# Completing a square for each off-diagonal term: the π electrons of methyl vinyl ether with its C3–C4 bond stretched to 1.75 Å

Methyl vinyl ether (C₃H₆O, SMILES COC=C, with its heavy atoms numbered from the left), with its C3–C4 bond stretched from 1.32 to 1.75 Å. We keep 4 electrons in 3 localized RHF/cc-pVDZ orbitals, and freeze the other 28. Filled in the mean field: 1 = p(O), 2 = π(C3–C4). Empty: 3 = π*(C3–C4). Only the repulsion integrals that round to at least 20 millihartree in size are kept, and the mean field of the others is included in h.

H = Σ h_pq E_pq + ½ Σ (pq|rs) (E_pq E_rs − δ_qr E_ps), where E_pq = a†_p↑ a_q↑ + a†_p↓ a_q↓. It is defined by these rounded integrals, in units of 10 millihartree, with h_pq = h_qp and (pq|rs) = (qp|rs) = (rs|pq). Any others are zero.
h11 = −176, h22 = −119, h33 = −112, h12 = −8, h13 = 7, h23 = −12
(11|11) = 72, (11|22) = 25, (11|33) = 33, (22|22) = 40, (22|33) = 40, (33|33) = 46
(13|13) = 5, (23|23) = 13
(11|13) = −12, (11|23) = 7, (22|13) = 4, (22|23) = −3, (33|13) = 3, (33|23) = 4
(12|23) = 3

Proved bounds are rounded outwards, the gaps between them come from the printed numbers, and a number after “at most” is rounded up. Means, estimates and other approximate numbers below are rounded one at a time, so a list of them can miss its exact total in the last digit, and one that shows as zero may just be small. The bounds and gains that are used to compare choices come from unrounded coefficients, so a proof with rounded ones can differ from them. Choices that are combined are tuned again together, so their gains do not simply add.

The aim is to bound the lowest energy E with two up and two down electrons from below, by using the Cauchy–Schwarz inequality to trade every term that moves electrons for terms that only count them.

## A trial state

H is small enough to diagonalize numerically, so we use the ground state and its energy to choose a short trial state, allowing up to nine configurations and 30 determinants in all. For an upper bound, mix these configurations, where |2↑↓⟩ means a†_1↑ a†_1↓ a†_2↑ a†_3↓ acting on the vacuum, and so on:
φ1 = |220⟩
φ2 = |202⟩
φ3 = |2↑↓⟩ − |2↓↑⟩
φ4 = |↑↓2⟩ − |↓↑2⟩
φ5 = |022⟩
The determinant |220⟩ has the energy −2·176 − 2·119 + 72 + 40 + 4·25 = −378. By the Slater–Condon rules, the lower triangle of ⟨φi|H + 378|φj⟩ is
φ1: 0
φ2: 13, 42
φ3: −2, 12, 62
φ4: 0, −16, 8, 116
φ5: 5, 0, 0, −16, 136
Take ψ = 100 φ1 − 32 φ2 + 9 φ3 − 5 φ4 − 4 φ5. Then ⟨ψ|H + 378|ψ⟩ = −51086 and ⟨ψ|ψ⟩ = 11252, so E ≤ −378 − 51086/11252 ≤ −382.54.

## The terms to pay for

Write a1 = a_1↑ and b1 = a_1↓, x1 = a1†a1 and y1 = b1†b1 for their occupations, x1′ = 1 − x1, and so on. Let D be the part of H that is diagonal in these occupations. The ground state can be taken even or odd under reversing all spins. Then a term and its mirror image have the same mean, so we add their coefficients, and we average over each determinant and its mirror image. Measured from −378, D has the values
|220⟩ 0, |2↑↓⟩ 18, |↑2↓⟩ 42, |202⟩ 42, |↑↓2⟩ 58, |022⟩ 136

The amplitude of a single hop can depend on the other occupations. Wherever the hop can act, we can rewrite it by using x + x′ = 1 and the fixed numbers of electrons: the x′ add up to 1 and the y′ add up to 1. We choose the form whose pieces will be cheapest, which usually means factors that are rarely 1 in ψ:
a2†a1: −16 becomes −16 y1′ − 16 y2′ − 16 y3′
a3†a1: 14 − 24 y1 + 2 x2 + 8 y2 + 6 y3 becomes 30 y1′ − 2 y2′
a3†a2: −24 + 14 x1 + 14 y1 − 6 y2 + 8 y3 becomes −8 y1′ + 12 y2′ − 2 y3′

The rest of H is then Σ t (X + X†), with these terms.

| term | X | t | 2t ⟨X⟩ in ψ |
| --- | --- | --- | --- |
| 1 | a1†b3†b2a2 | 6 | 0.00 |
| 2 | a1†b3†b1a3 | 5 | 0.00 |
| 3 | a2†b3†b2a1 | 6 | −0.05 |
| 4 | a2†b3†b2a3 | 13 | 0.19 |
| 5 | a3†b3†b1a1 | 5 | −0.36 |
| 6 | a3†b3†b2a2 | 13 | −7.39 |
| 7 | y1′a2†a1 | −16 | −0.06 |
| 8 | y2′a2†a1 | −16 | −0.46 |
| 9 | y3′a2†a1 | −16 | 0.00 |
| 10 | y1′a3†a1 | 30 | 0.00 |
| 11 | y2′a3†a1 | −2 | −0.02 |
| 12 | y1′a3†a2 | −8 | 0.00 |
| 13 | y2′a3†a2 | 12 | −0.61 |
| 14 | y3′a3†a2 | −2 | −0.32 |

## Choosing how to factor each term

If X = ±A†B, and α and β are positive with αβ ≥ t², then
α A†A + β B†B + t (X + X†) = (αA ± tB)†(αA ± tB)/α + (β − t²/α) B†B ≥ 0.
So the term can be traded for −α A†A − β B†B, which is diagonal. In a state where these two have the means p and q, the best ratio is α/β = q/p, and the trade costs 2|t| √(pq). We want the factoring with the smallest pq, among those with at most two fermion operators in each factor. To estimate p and q, use ψ, adding 0.001 to the probability of every determinant, without normalizing again, so that none is free.

Term 4, a2†b3†b2a3:
(b3a2)†(b2a3): ⟨x2y3⟩ ≈ 0.015 and ⟨x3y2⟩ ≈ 0.015, which costs about 0.39
−(b2†a2)†(b3†a3): ⟨x2y2′⟩ ≈ 0.0114 and ⟨x3y3′⟩ ≈ 0.0092, which costs about 0.27
(a3†a2)†(b3†b2): ⟨x2x3′⟩ ≈ 0.899 and ⟨y2y3′⟩ ≈ 0.899, which costs about 23.37
(b2†b3)†(a2†a3): ⟨y2′y3⟩ ≈ 0.1034 and ⟨x2′x3⟩ ≈ 0.1034, which costs about 2.69
−(a3†b3)†(a2†b2): ⟨x3′y3⟩ ≈ 0.0092 and ⟨x2′y2⟩ ≈ 0.0114, which costs about 0.27
(a3†b2†)†(a2†b3†): ⟨x3′y2′⟩ ≈ 0.008 and ⟨x2′y3′⟩ ≈ 0.008, which costs about 0.21
Take (a3†b2†)†(a2†b3†).

Term 6, a3†b3†b2a2:
(b3a3)†(b2a2): ⟨x3y3⟩ ≈ 0.101 and ⟨x2y2⟩ ≈ 0.894, which costs about 7.81
−(b2†a3)†(b3†a2): ⟨x3y2′⟩ ≈ 0.0952 and ⟨x2y3′⟩ ≈ 0.8907, which costs about 7.57
(a2†a3)†(b3†b2): ⟨x2′x3⟩ ≈ 0.1034 and ⟨y2y3′⟩ ≈ 0.8989, which costs about 7.93
(b2†b3)†(a3†a2): ⟨y2′y3⟩ ≈ 0.1034 and ⟨x2x3′⟩ ≈ 0.8989, which costs about 7.93
−(a2†b3)†(a3†b2): ⟨x2′y3⟩ ≈ 0.0952 and ⟨x3′y2⟩ ≈ 0.8907, which costs about 7.57
(a2†b2†)†(a3†b3†): ⟨x2′y2′⟩ ≈ 0.092 and ⟨x3′y3′⟩ ≈ 0.890, which costs about 7.44
Take (a2†b2†)†(a3†b3†).

Term 8, y2′a2†a1:
(b2†a2)†(b2†a1): ⟨x2y2′⟩ ≈ 0.0114 and ⟨x1y2′⟩ ≈ 0.1002, which costs about 1.08
−(a1†b2†)†(a2†b2†): ⟨x1′y2′⟩ ≈ 0.0032 and ⟨x2′y2′⟩ ≈ 0.0920, which costs about 0.55
(y2′)†(a2†a1): ⟨y2′⟩ ≈ 0.1034 and ⟨x1x2′⟩ ≈ 0.1034, which costs about 3.31
(a1†a2)†(y2′): ⟨x1′x2⟩ ≈ 0.0066 and ⟨y2′⟩ ≈ 0.1034, which costs about 0.84
Take −(a1†b2†)†(a2†b2†).

Term 9, y3′a2†a1:
(b3†a2)†(b3†a1): ⟨x2y3′⟩ ≈ 0.891 and ⟨x1y3′⟩ ≈ 0.898, which costs about 28.62
−(a1†b3†)†(a2†b3†): ⟨x1′y3′⟩ ≈ 0.001 and ⟨x2′y3′⟩ ≈ 0.008, which costs about 0.09
(y3′)†(a2†a1): ⟨y3′⟩ ≈ 0.8989 and ⟨x1x2′⟩ ≈ 0.1034, which costs about 9.76
(a1†a2)†(y3′): ⟨x1′x2⟩ ≈ 0.00664 and ⟨y3′⟩ ≈ 0.89893, which costs about 2.47
Take −(a1†b3†)†(a2†b3†).

## Balancing the squares

Factor the other terms by the same rule. The bound will be the lowest value of what is left of D, so no determinant may be lowered too far. Each proof is tuned with a small margin for rounding and a slight preference for small α and β, which can lower its bound a little. With the ratios that suit ψ, |↑2↓⟩ would be left at about −45.2. Shifting the ratios numerically, to make the lowest value as high as possible, gives these.

| term | t | X | α A†A | β B†B | slack in ψ |
| --- | --- | --- | --- | --- | --- |
| 1 | 6 | (a2†b2†)†(a1†b3†) | 2.05 x2′y2′ | 17.6 x1′y3′ | 0.19 |
| 2 | 5 | (a3†b1†)†(a1†b3†) | 5 x3′y1′ | 5 x1′y3′ | 0.00 |
| 3 | 6 | (a1†b2†)†(a2†b3†) | 26.6 x1′y2′ | 1.36 x2′y3′ | 0.02 |
| 4 | 13 | (a3†b2†)†(a2†b3†) | 13 x3′y2′ | 13 x2′y3′ | 0.37 |
| 5 | 5 | (a1†b1†)†(a3†b3†) | 65 x1′y1′ | 0.39 x3′y3′ | 0.08 |
| 6 | 13 | (a2†b2†)†(a3†b3†) | 30.6 x2′y2′ | 5.53 x3′y3′ | 0.31 |
| 7 | −16 | −(a1†b1†)†(a2†b1†) | 20.4 x1′y1′ | 12.55 x2′y1′ | 0.00 |
| 8 | −16 | −(a1†b2†)†(a2†b2†) | 69.3 x1′y2′ | 3.7 x2′y2′ | 0.04 |
| 9 | −16 | −(a1†b3†)†(a2†b3†) | 48.2 x1′y3′ | 5.32 x2′y3′ | 0.04 |
| 10 | 30 | −(a1†b1†)†(a3†b1†) | 56.5 x1′y1′ | 15.93 x3′y1′ | 0.08 |
| 11 | −2 | −(a1†b2†)†(a3†b2†) | 8.8 x1′y2′ | 0.46 x3′y2′ | 0.01 |
| 12 | −8 | −(a2†b1†)†(a3†b1†) | 11.7 x2′y1′ | 5.48 x3′y1′ | 0.03 |
| 13 | 12 | −(a2†b2†)†(a3†b2†) | 12.2 x2′y2′ | 11.81 x3′y2′ | 0.58 |
| 14 | −2 | −(a2†b3†)†(a3†b3†) | 4.6 x2′y3′ | 0.87 x3′y3′ | 0.49 |

What is left of D is
|220⟩ −6.79, |2↑↓⟩ −6.775, |↑2↓⟩ −6.605, |202⟩ −6.55, |↑↓2⟩ −6.475, |022⟩ −5.9
Its lowest value gives E ≥ −378 − 6.79 = −384.79. That is at most 2.25 below the upper bound. The slacks in the table account for 2.24, and determinants that are left above the lowest for 0.02. Rounding accounts for the remaining −0.01.

## Looking for better squares

No ratios can do much better with these squares, because they can't rule out a mixture of determinants with about these probabilities, each including its mirror image, in which the terms lower the energy by as much as the squares allow:
|220⟩ 0.619, |2↑↓⟩ 0.231, |↑2↓⟩ 0.025, |202⟩ 0.110, |↑↓2⟩ 0.012, |022⟩ 0.0036
These are rounded, and any under 0.000001 are left out, so they may not add up to exactly 1.

A new square can help only if it rules that mixture out.
- Another factoring can help only if its pq is smaller for the mixture.
- Putting 1 = a†a + aa† between A† and B, for any spin orbital, gives factors with one more fermion operator, which lower fewer determinants.
- A square of two products lets its term lower the energy, whatever its sign in ψ. If the term doesn't really lower the energy, add a third product that cancels the other two on ψ. Its cross terms change other terms' coefficients.

For each term, we scan all the other factorings, and all the ways to insert 1 just once in its present factoring, to find which cost least for the mixture. We also scan the terms' factors for a third product that cancels well. The candidates are the most promising few of each kind, judged by their costs and by the terms' signs in ψ.

With the best unrounded ratios, the squares so far give about −384.74. Here are the candidates that the scan picks, with costs from the unrounded probabilities, and each with the rise from that when all the ratios are balanced again (computed, not proved).
1. Square a3†b2† + a2†b3† − 0.56 a2†b2† for term 4. That term's full cost for the mixture is 3.00, and it contributes 0.19 in ψ. Rise: 1.67.
2. Square a1†b3† + a2†b3† + 1.8 a1†b2† for term 9. That term's full cost for the mixture is 1.22, and it contributes 0.00 in ψ. Rise: 0.13.
3. Factor some of term 12 as (b1†a3)†(b1†a2). Its cost for the mixture goes from 0.14 to 0.20. Rise: 0.00.
4. Square a2†b2† − a3†b2† − 2.6 a2†b3† for term 13. That term's full cost for the mixture is 2.71, and it contributes −0.61 in ψ. Rise: 1.19.
5. Factor some of term 14 as (b3†a3)†(b3†a2). Its cost for the mixture goes from 1.07 to 1.14. Rise: 0.00.
We add them in turn, largest rise first, and keep up to four that each gain more than 0.03 plus 6% of the gap to the upper bound, both alone and on top of those already kept. If together they close less than 15% of that gap, we keep none.
Take candidate 1, for a bound of about −383.07.

What can't be ruled out now is a mixture of determinants with about these probabilities, each including its mirror image, in which the terms lower the energy by as much as the squares allow:
|220⟩ 0.819, |2↑↓⟩ 0.065, |↑2↓⟩ 0.013, |202⟩ 0.092, |↑↓2⟩ 0.0077, |022⟩ 0.0032
These are rounded, and any under 0.000001 are left out, so they may not add up to exactly 1.

With the best unrounded ratios, the squares so far give about −383.07. Here are the candidates that the scan picks, with costs from the unrounded probabilities, and each with the rise from that when all the ratios are balanced again (computed, not proved).
1. Factor some of term 3 as −(a1†b3)†(a2†b2). Its cost for the mixture goes from 0.13 to 0.19. Rise: 0.00.
2. Square a1†b3† + a2†b3† + 1.8 a1†b2† for term 9. That term's full cost for the mixture is 0.47, and it contributes 0.00 in ψ. Rise: 0.11.
3. Factor some of term 12 as (b1†a3)†(b1†a2). Its cost for the mixture goes from 0.08 to 0.13. Rise: 0.00.
4. Square a2†b2† − a3†b2† − 2.6 a2†b3† for term 13. That term's full cost for the mixture is 1.31, and it contributes −0.61 in ψ. Rise: 0.00.
5. Square a2†b3† + a3†b3† + 2.8 a2†b2† for term 14. That term's full cost for the mixture is 0.65, and it contributes −0.32 in ψ. Rise: 0.18.
Take candidates 2 and 5, for a bound of about −382.80.

We allow only two rounds, so we stop here.

## The improved proof

With |A|² = A†A, subtract
13|a3†b2† + a2†b3† − 0.56 a2†b2†|², which takes 13 x3′y2′ + 13 x2′y3′ + 4.0768 x2′y2′ from D
0.9|a2†b3† + a3†b3† + 2.8 a2†b2†|², which takes 0.9 x2′y3′ + 0.9 x3′y3′ + 7.056 x2′y2′ from D
3.3|a1†b3† + a2†b3† + 1.8 a1†b2†|², which takes 3.3 x1′y3′ + 3.3 x2′y3′ + 10.692 x1′y2′ from D
That leaves t = 0.06 for term 3, t = 0 for term 4, t = 10.48 for term 6, t = −12.7 for term 9, t = −2.06 for term 12, t = −0.04 for term 13 and t = −1.1 for term 14.

| term | t | X | α A†A | β B†B | slack in ψ |
| --- | --- | --- | --- | --- | --- |
| 1 | 6 | (a2†b2†)†(a1†b3†) | 1.26 x2′y2′ | 28.6 x1′y3′ | 0.11 |
| 2 | 5 | (a3†b1†)†(a1†b3†) | 5 x3′y1′ | 5 x1′y3′ | 0.00 |
| 3 | 0.06 | (a1†b2†)†(a2†b3†) | 0.14 x1′y2′ | 0.03 x2′y3′ | 0.00 |
| 5 | 5 | (a1†b1†)†(a3†b3†) | 87 x1′y1′ | 0.29 x3′y3′ | 0.03 |
| 6 | 10.48 | (a2†b2†)†(a3†b3†) | 31.4 x2′y2′ | 3.5 x3′y3′ | 0.01 |
| 7 | −16 | −(a1†b1†)†(a2†b1†) | 16.2 x1′y1′ | 15.81 x2′y1′ | 0.00 |
| 8 | −16 | −(a1†b2†)†(a2†b2†) | 91.5 x1′y2′ | 2.8 x2′y2′ | 0.00 |
| 9 | −12.7 | −(a1†b3†)†(a2†b3†) | 25.1 x1′y3′ | 6.43 x2′y3′ | 0.05 |
| 10 | 30 | −(a1†b1†)†(a3†b1†) | 36.6 x1′y1′ | 24.6 x3′y1′ | 0.05 |
| 11 | −2 | −(a1†b2†)†(a3†b2†) | 4.74 x1′y2′ | 0.85 x3′y2′ | 0.00 |
| 12 | −2.06 | −(a2†b1†)†(a3†b1†) | 2.46 x2′y1′ | 1.73 x3′y1′ | 0.01 |
| 13 | −0.04 | −(a2†b2†)†(a3†b2†) | 0.02 x2′y2′ | 0.09 x3′y2′ | 0.00 |
| 14 | −1.1 | −(a2†b3†)†(a3†b3†) | 7.9 x2′y3′ | 0.16 x3′y3′ | 0.02 |

What is left of D is
|220⟩ −4.85, |2↑↓⟩ −4.75, |↑2↓⟩ −4.665, |202⟩ −4.6128, |↑↓2⟩ −4.671, |022⟩ −3.8
Its lowest value gives E ≥ −378 − 4.85 = −382.85. That is at most 0.31 below the upper bound. The slacks in the table account for 0.28, the squares of three products for 0.00, and determinants that are left above the lowest for 0.03.

## Result

So −382.85 ≤ E ≤ −382.54 is proved for this Hamiltonian. The window is 0.31 wide (about 3.1 millihartree), against the 4.54 by which the upper bound lies below the lowest determinant. Diagonalizing in floating point gives E ≈ −382.57, which isn't part of the proof.

# The same method for the π electrons of methyl vinyl ether with its C3–C4 bond stretched to 2.35 Å

Methyl vinyl ether (C₃H₆O, SMILES COC=C, with its heavy atoms numbered from the left), with its C3–C4 bond stretched from 1.32 to 2.35 Å. We keep 4 electrons in 3 localized RHF/cc-pVDZ orbitals, and freeze the other 28. Filled in the mean field: 1 = p(O), 2 = p(C4). Empty: 3 = p(C3). Only the repulsion integrals that round to at least 20 millihartree in size are kept, and the mean field of the others is included in h.

H = Σ h_pq E_pq + ½ Σ (pq|rs) (E_pq E_rs − δ_qr E_ps), where E_pq = a†_p↑ a_q↑ + a†_p↓ a_q↓. It is defined by these rounded integrals, in units of 10 millihartree, with h_pq = h_qp and (pq|rs) = (qp|rs) = (rs|pq). Any others are zero.
h11 = −163, h22 = −107, h33 = −106, h12 = −2, h13 = 8, h23 = −3
(11|11) = 69, (11|22) = 17, (11|33) = 41, (22|22) = 48, (22|33) = 24, (33|33) = 54
(13|13) = 8, (23|23) = 4
(11|13) = −12, (11|23) = 5, (22|13) = 2, (22|23) = −7, (33|12) = 2, (33|13) = 5, (33|23) = 7

The aim is to bound the lowest energy E with two up and two down electrons from below, by using the Cauchy–Schwarz inequality to trade every term that moves electrons for terms that only count them.

## A trial state

H is small enough to diagonalize numerically, so we use the ground state and its energy to choose a short trial state, allowing up to nine configurations and 30 determinants in all. For an upper bound, mix these configurations, where |↑2↓⟩ means a†_1↑ a†_2↑ a†_2↓ a†_3↓ acting on the vacuum, and so on:
φ1 = |220⟩
φ2 = |022⟩
φ3 = |202⟩
φ4 = |↑2↓⟩ − |↓2↑⟩
φ5 = |2↑↓⟩ − |2↓↑⟩
The determinant |220⟩ has the energy −2·163 − 2·107 + 69 + 48 + 4·17 = −355. By the Slater–Condon rules, the lower triangle of ⟨φi|H + 355|φj⟩ is
φ1: 0
φ2: 8, 119
φ3: 4, 0, 88
φ4: 0, 34, 0, 94
φ5: 0, 0, 28, 0, 42
Take ψ = 100 φ1 − 7 φ2 − 6 φ3 + 3 φ4 + 4 φ5. Then ⟨ψ|H + 355|ψ⟩ = −8255 and ⟨ψ|ψ⟩ = 10135, so E ≤ −355 − 8255/10135 ≤ −355.81.

## The terms to pay for

The ground state can be taken even or odd under reversing all spins. Then a term and its mirror image have the same mean, so we add their coefficients, and we average over each determinant and its mirror image. Measured from −355, D has the values
|220⟩ 0, |2↑↓⟩ 17, |↑2↓⟩ 39, |↑↓2⟩ 62, |202⟩ 88, |022⟩ 119

The amplitude of a single hop can depend on the other occupations. Wherever the hop can act, we can rewrite it by using x + x′ = 1 and the fixed numbers of electrons: the x′ add up to 1 and the y′ add up to 1. We choose the form whose pieces will be cheapest, which usually means factors that are rarely 1 in ψ:
a2†a1: −4 + 4 x3 + 4 y3 becomes 4 y1′ + 4 y2′
a3†a1: 16 − 24 y1 + 4 x2 + 4 y2 + 10 y3 becomes 34 y1′ + 6 y2′
a3†a2: −6 + 10 x1 + 10 y1 − 14 y2 + 14 y3 becomes 4 y1′ + 28 y2′

The rest of H is then Σ t (X + X†), with these terms.

| term | X | t | 2t ⟨X⟩ in ψ |
| --- | --- | --- | --- |
| 1 | a1†b3†b1a3 | 8 | 0.01 |
| 2 | a2†b3†b2a3 | 4 | 0.01 |
| 3 | a3†b3†b1a1 | 8 | −1.11 |
| 4 | a3†b3†b2a2 | 4 | −0.47 |
| 5 | y1′a2†a1 | 4 | 0.00 |
| 6 | y2′a2†a1 | 4 | 0.00 |
| 7 | y1′a3†a1 | 34 | −0.14 |
| 8 | y2′a3†a1 | 6 | 0.00 |
| 9 | y1′a3†a2 | 4 | 0.00 |
| 10 | y2′a3†a2 | 28 | −0.13 |

## Choosing how to factor each term

Term 1, a1†b3†b1a3:
(b3a1)†(b1a3): ⟨x1y3⟩ ≈ 0.010 and ⟨x3y1⟩ ≈ 0.010, which costs about 0.16
−(b1†a1)†(b3†a3): ⟨x1y1′⟩ ≈ 0.003 and ⟨x3y3′⟩ ≈ 0.004, which costs about 0.06
(a3†a1)†(b3†b1): ⟨x1x3′⟩ ≈ 0.992 and ⟨y1y3′⟩ ≈ 0.992, which costs about 15.87
(b1†b3)†(a1†a3): ⟨y1′y3⟩ ≈ 0.009 and ⟨x1′x3⟩ ≈ 0.009, which costs about 0.14
−(a3†b3)†(a1†b1): ⟨x3′y3⟩ ≈ 0.004 and ⟨x1′y1⟩ ≈ 0.003, which costs about 0.06
(a3†b1†)†(a1†b3†): ⟨x3′y1′⟩ ≈ 0.002 and ⟨x1′y3′⟩ ≈ 0.002, which costs about 0.03
Take (a3†b1†)†(a1†b3†).

Term 3, a3†b3†b1a1:
(b3a3)†(b1a1): ⟨x3y3⟩ ≈ 0.0124 and ⟨x1y1⟩ ≈ 0.9974, which costs about 1.78
−(b1†a3)†(b3†a1): ⟨x3y1′⟩ ≈ 0.00683 and ⟨x1y3′⟩ ≈ 0.99026, which costs about 1.32
(a1†a3)†(b3†b1): ⟨x1′x3⟩ ≈ 0.0087 and ⟨y1y3′⟩ ≈ 0.9921, which costs about 1.49
(b1†b3)†(a3†a1): ⟨y1′y3⟩ ≈ 0.0087 and ⟨x1x3′⟩ ≈ 0.9921, which costs about 1.49
−(a1†b3)†(a3†b1): ⟨x1′y3⟩ ≈ 0.00683 and ⟨x3′y1⟩ ≈ 0.99026, which costs about 1.32
(a1†b1†)†(a3†b3†): ⟨x1′y1′⟩ ≈ 0.0058 and ⟨x3′y3′⟩ ≈ 0.9877, which costs about 1.21
Take (a1†b1†)†(a3†b3†).

Term 7, y1′a3†a1:
(b1†a3)†(b1†a1): ⟨x3y1′⟩ ≈ 0.0068 and ⟨x1y1′⟩ ≈ 0.0029, which costs about 0.30
−(a1†b1†)†(a3†b1†): ⟨x1′y1′⟩ ≈ 0.0058 and ⟨x3′y1′⟩ ≈ 0.0019, which costs about 0.23
(y1′)†(a3†a1): ⟨y1′⟩ ≈ 0.008723 and ⟨x1x3′⟩ ≈ 0.992147, which costs about 6.33
(a1†a3)†(y1′): ⟨x1′x3⟩ ≈ 0.0087 and ⟨y1′⟩ ≈ 0.0087, which costs about 0.59
Take −(a1†b1†)†(a3†b1†).

Term 8, y2′a3†a1:
(b2†a3)†(b2†a1): ⟨x3y2′⟩ ≈ 0.006 and ⟨x1y2′⟩ ≈ 0.007, which costs about 0.08
−(a1†b2†)†(a3†b2†): ⟨x1′y2′⟩ ≈ 0.001 and ⟨x3′y2′⟩ ≈ 0.003, which costs about 0.02
(y2′)†(a3†a1): ⟨y2′⟩ ≈ 0.0081 and ⟨x1x3′⟩ ≈ 0.9921, which costs about 1.08
(a1†a3)†(y2′): ⟨x1′x3⟩ ≈ 0.009 and ⟨y2′⟩ ≈ 0.008, which costs about 0.10
Take −(a1†b2†)†(a3†b2†).

## Balancing the squares

Factor the other terms by the same rule. With the ratios that suit ψ, |2↑↓⟩ would be left at about −7.5. Shifting the ratios numerically, to make the lowest value as high as possible, gives these.

| term | t | X | α A†A | β B†B | slack in ψ |
| --- | --- | --- | --- | --- | --- |
| 1 | 8 | (a3†b1†)†(a1†b3†) | 8 x3′y1′ | 8 x1′y3′ | 0.03 |
| 2 | 4 | (a3†b2†)†(a2†b3†) | 4 x3′y2′ | 4 x2′y3′ | 0.03 |
| 3 | 8 | (a1†b1†)†(a3†b3†) | 100 x1′y1′ | 0.64 x3′y3′ | 0.01 |
| 4 | 4 | (a2†b2†)†(a3†b3†) | 58 x2′y2′ | 0.28 x3′y3′ | 0.01 |
| 5 | 4 | −(a1†b1†)†(a2†b1†) | 0.52 x1′y1′ | 31 x2′y1′ | 0.00 |
| 6 | 4 | −(a1†b2†)†(a2†b2†) | 26 x1′y2′ | 0.62 x2′y2′ | 0.00 |
| 7 | 34 | −(a1†b1†)†(a3†b1†) | 18.47 x1′y1′ | 62.6 x3′y1′ | 0.00 |
| 8 | 6 | −(a1†b2†)†(a3†b2†) | 42 x1′y2′ | 0.86 x3′y2′ | 0.00 |
| 9 | 4 | −(a2†b1†)†(a3†b1†) | 17 x2′y1′ | 0.95 x3′y1′ | 0.00 |
| 10 | 28 | −(a2†b2†)†(a3†b2†) | 29.1 x2′y2′ | 26.95 x3′y2′ | 0.01 |

What is left of D is
|220⟩ −0.92, |2↑↓⟩ −0.905, |↑2↓⟩ −0.775, |↑↓2⟩ 4, |202⟩ 0.28, |022⟩ 0.01
Its lowest value gives E ≥ −355 − 0.92 = −355.92. That is at most 0.11 below the upper bound. The slacks in the table account for 0.09, and determinants that are left above the lowest for 0.01. Rounding accounts for the remaining 0.01.

## Looking for better squares

No ratios can do much better with these squares, because they can't rule out a mixture of determinants with about these probabilities, each including its mirror image, in which the terms lower the energy by as much as the squares allow:
|220⟩ 0.976, |2↑↓⟩ 0.0095, |↑2↓⟩ 0.0036, |↑↓2⟩ 0.00017, |202⟩ 0.0044, |022⟩ 0.0061
These are rounded, and any under 0.000001 are left out, so they may not add up to exactly 1.

With the best unrounded ratios, the squares so far give about −355.90. Here are the candidates that the scan picks, with costs from the unrounded probabilities, and each with the rise from that when all the ratios are balanced again (computed, not proved).
1. Square a3†b2† + a2†b3† − 1.3 a2†b2† for term 2. That term's full cost for the mixture is 0.04, and it contributes 0.01 in ψ. Rise: 0.04.
2. Factor some of term 4 as −(b2†a3)†(b3†a2). Its cost for the mixture goes from 0.53 to 0.53. Rise: 0.00.
3. Square a1†b1† − a3†b1† − 1.3 a1†b3† for term 7. That term's full cost for the mixture is 0.22, and it contributes −0.14 in ψ. Rise: 0.03.
4. Factor some of term 10 as (b2†a3)†(b2†a2). Its cost for the mixture goes from 0.26 to 0.26. Rise: 0.00.
5. Square a2†b2† − a3†b2† − 0.5 a2†b3† for term 10. That term's full cost for the mixture is 0.26, and it contributes −0.13 in ψ. Rise: 0.04.
Take candidate 1, for a bound of about −355.86.

What can't be ruled out now is a mixture of determinants with about these probabilities, each including its mirror image, in which the terms lower the energy by as much as the squares allow:
|220⟩ 0.984, |2↑↓⟩ 0.0028, |↑2↓⟩ 0.0036, |↑↓2⟩ 0.00011, |202⟩ 0.0032, |022⟩ 0.0062
These are rounded, and any under 0.000001 are left out, so they may not add up to exactly 1.

With the best unrounded ratios, the squares so far give about −355.86. Here are the candidates that the scan picks, with costs from the unrounded probabilities, and each with the rise from that when all the ratios are balanced again (computed, not proved).
1. Square a3†b1† + a1†b3† − 0.86 a1†b1† for term 1. That term's full cost for the mixture is 0.03, and it contributes 0.01 in ψ. Rise: 0.03.
2. Factor some of term 4 as −(b2†a3)†(b3†a2). Its cost for the mixture goes from 0.45 to 0.45. Rise: 0.00.
3. Square a1†b1† − a3†b1† − 1.3 a1†b3† for term 7. That term's full cost for the mixture is 0.23, and it contributes −0.14 in ψ. Rise: 0.03.
4. Factor some of term 10 as (b2†a3)†(b2†a2). Its cost for the mixture goes from 0.12 to 0.12. Rise: 0.00.
5. Square a2†b2† − a3†b2† − 0.5 a2†b3† for term 10. That term's full cost for the mixture is 0.12, and it contributes −0.13 in ψ. Rise: 0.00.
Take candidate 1, for a bound of about −355.83.

We allow only two rounds, so we stop here.

## The improved proof

With |A|² = A†A, subtract
9.8|a3†b2† + a2†b3† − 1.3 a2†b2†|², which takes 9.8 x3′y2′ + 9.8 x2′y3′ + 16.562 x2′y2′ from D
9.2|a3†b1† + a1†b3† − 0.86 a1†b1†|², which takes 9.2 x3′y1′ + 9.2 x1′y3′ + 6.80432 x1′y1′ from D
That leaves t = −1.2 for term 1, t = −5.8 for term 2, t = 18.176 for term 7 and t = 2.52 for term 10.

| term | t | X | α A†A | β B†B | slack in ψ |
| --- | --- | --- | --- | --- | --- |
| 1 | −1.2 | (a3†b1†)†(a1†b3†) | 1.2 x3′y1′ | 1.2 x1′y3′ | 0.00 |
| 2 | −5.8 | (a3†b2†)†(a2†b3†) | 5.8 x3′y2′ | 5.8 x2′y3′ | 0.00 |
| 3 | 8 | (a1†b1†)†(a3†b3†) | 106 x1′y1′ | 0.61 x3′y3′ | 0.01 |
| 4 | 4 | (a2†b2†)†(a3†b3†) | 69 x2′y2′ | 0.24 x3′y3′ | 0.01 |
| 5 | 4 | −(a1†b1†)†(a2†b1†) | 0.56 x1′y1′ | 29 x2′y1′ | 0.00 |
| 6 | 4 | −(a1†b2†)†(a2†b2†) | 22 x1′y2′ | 0.73 x2′y2′ | 0.00 |
| 7 | 18.176 | −(a1†b1†)†(a3†b1†) | 5.81 x1′y1′ | 56.9 x3′y1′ | 0.00 |
| 8 | 6 | −(a1†b2†)†(a3†b2†) | 28.1 x1′y2′ | 1.29 x3′y2′ | 0.00 |
| 9 | 4 | −(a2†b1†)†(a3†b1†) | 9.53 x2′y1′ | 1.68 x3′y1′ | 0.00 |
| 10 | 2.52 | −(a2†b2†)†(a3†b2†) | 2.07 x2′y2′ | 3.08 x3′y2′ | 0.00 |

What is left of D is
|220⟩ −0.85, |2↑↓⟩ −0.785, |↑2↓⟩ −0.69, |↑↓2⟩ 17.685, |202⟩ −0.362, |022⟩ −0.17432
Its lowest value gives E ≥ −355 − 0.85 = −355.85. That is at most 0.04 below the upper bound. The slacks in the table account for 0.02, the squares of three products for 0.00, and determinants that are left above the lowest for 0.01. Rounding accounts for the remaining 0.01.

## Result

So −355.85 ≤ E ≤ −355.81 is proved for this Hamiltonian. The window is 0.04 wide (about 0.40 millihartree), against the 0.81 by which the upper bound lies below the lowest determinant. Diagonalizing in floating point gives E ≈ −355.83, which isn't part of the proof.